A particle in a wavy disc with the harmonics 1, 3 and 5

A hard wall follows (0.6ρ cos t, ρ sin t), with ρ = 1 + 0.15 cos t − 0.05 cos 3t + 0.05 cos 5t. Bound the lowest eigenvalue λ of the continuum −∇² inside.

Bounds, including those on the sums u and v, are rounded outwards (lower ones down, upper ones up). Percentages come from the printed bounds.

The area is 0.60825π, so Faber–Krahn gives λ ≥ 9.507. In polar coordinates, these two sums solve −∇²ψ = k²ψ exactly, for k = 3.25 and 3.37:

u = J₀(3.25r) + 0.34 J₁(3.25r) cos θ − 0.69 J₂(3.25r) cos 2θ − 0.03 J₃(3.25r) cos 3θ + 0.04 J₄(3.25r) cos 4θ + 1.8 J₅(3.25r) cos 5θ
v = J₀(3.37r) + 0.36 J₁(3.37r) cos θ − 0.59 J₂(3.37r) cos 2θ − 0.01 J₃(3.37r) cos 3θ − 0.42 J₄(3.37r) cos 4θ + 2 J₅(3.37r) cos 5θ

Along the part of the wall that symmetry doesn't repeat, with each term rounded to four decimals and left out if that gives zero:

t | r, θ | u on the wall | v on the wall
0° | 0.690, 0.0° | 0.0869 + 0.1869 − 0.2783 − 0.0051 + 0.0020 + 0.0215 = 0.0139 | 0.0419 + 0.1927 − 0.2469 − 0.0018 − 0.0242 + 0.0282 = −0.0101
15° | 0.712, 24.1° | 0.0472 + 0.1667 − 0.1919 − 0.0017 − 0.0002 − 0.0126 = 0.0075 | 0.0020 + 0.1709 − 0.1698 − 0.0006 + 0.0029 − 0.0164 = −0.0110
30° | 0.784, 43.9° | −0.0713 + 0.1189 − 0.0120 + 0.0045 − 0.0031 − 0.0294 = 0.0076 | −0.1157 + 0.1191 − 0.0105 + 0.0016 + 0.0370 − 0.0383 = −0.0068
45° | 0.912, 59.0° | −0.2477 + 0.0616 + 0.1576 + 0.0091 − 0.0028 + 0.0313 = 0.0091 | −0.2840 + 0.0576 + 0.1351 + 0.0032 + 0.0332 + 0.0405 = −0.0144
60° | 1.054, 70.9° | −0.3687 + 0.0188 + 0.2533 + 0.0095 + 0.0018 + 0.1325 = 0.0472 | −0.3867 + 0.0136 + 0.2094 + 0.0033 − 0.0209 + 0.1695 = −0.0118
75° | 1.098, 80.9° | −0.3886 + 0.0059 + 0.2944 + 0.0055 + 0.0069 + 0.1117 = 0.0358 | −0.3993 + 0.0031 + 0.2399 + 0.0019 − 0.0794 + 0.1424 = −0.0914
90° | 1.000, 90.0° | −0.3328 + 0.3320 + 0.0067 = 0.0059 | −0.3587 + 0.2788 − 0.0776 = −0.1575
105° | 0.859, 99.1° | −0.1810 − 0.0223 + 0.3125 − 0.0037 + 0.0034 − 0.0407 = 0.0682 | −0.2217 − 0.0216 + 0.2706 − 0.0013 − 0.0399 − 0.0528 = −0.0667
120° | 0.779, 109.1° | −0.0641 − 0.0544 + 0.2442 − 0.0056 + 0.0007 − 0.0370 = 0.0838 | −0.1087 − 0.0546 + 0.2141 − 0.0020 − 0.0085 − 0.0482 = −0.0079
135° | 0.737, 121.0° | 0.0047 − 0.0912 + 0.1397 − 0.0059 − 0.0014 − 0.0123 = 0.0336 | −0.0405 − 0.0928 + 0.1232 − 0.0021 + 0.0169 − 0.0161 = −0.0114
150° | 0.659, 136.1° | 0.1436 − 0.1381 − 0.0102 − 0.0030 − 0.0017 + 0.0134 = 0.0040 | 0.0994 − 0.1435 − 0.0091 − 0.0011 + 0.0206 + 0.0176 = −0.0161
165° | 0.557, 155.9° | 0.3341 − 0.1806 − 0.1421 + 0.0009 − 0.0001 + 0.0040 = 0.0162 | 0.2952 − 0.1912 − 0.1278 + 0.0003 + 0.0012 + 0.0053 = −0.0170
180° | 0.510, 180.0° | 0.4225 − 0.1955 − 0.1872 + 0.0024 + 0.0007 − 0.0052 = 0.0377 | 0.3872 − 0.2084 − 0.1689 + 0.0009 − 0.0082 − 0.0069 = −0.0043

A fine grid with a bound on the second derivative proves u ≥ 0.0028 and v ≤ −0.0042 on the whole wall. As v(0) = 1, a nodal domain of v lies inside, so λ ≤ 3.37² = 11.3569. If u were negative somewhere inside, that nodal domain would have the level 3.25², and so by Faber–Krahn an area of at least 0.5475π. For r ≤ 0.3, |Jₘ(x)| ≤ (x/2)ᵐ/m! gives u ≥ J₀(0.975) − 0.249 > 0. The remaining area 0.51825π is too small. So u is positive, and by Barta λ ≥ 3.25² = 10.5625. Linear programs for the coefficients, which must leave a margin for the gaps in the grid, give:

highest order | lower | upper | gap/upper | time
0 | 4.76 | none found | – | 0.1 s
1 | 5.4 | 15.8 | 66% | 0.2 s
2 | 9.8 | 11.9 | 18% | 0.2 s
4 | 10.0 | 11.8 | 15% | 0.3 s
7 | 10.84 | 11.09 | 2.3% | 0.7 s
11 | 10.89 | 11.05 | 1.4% | 1.1 s
17 | 10.940 | 10.994 | 0.49% | 1.4 s

The best lower bound, 10.940, beats Faber–Krahn by 15%.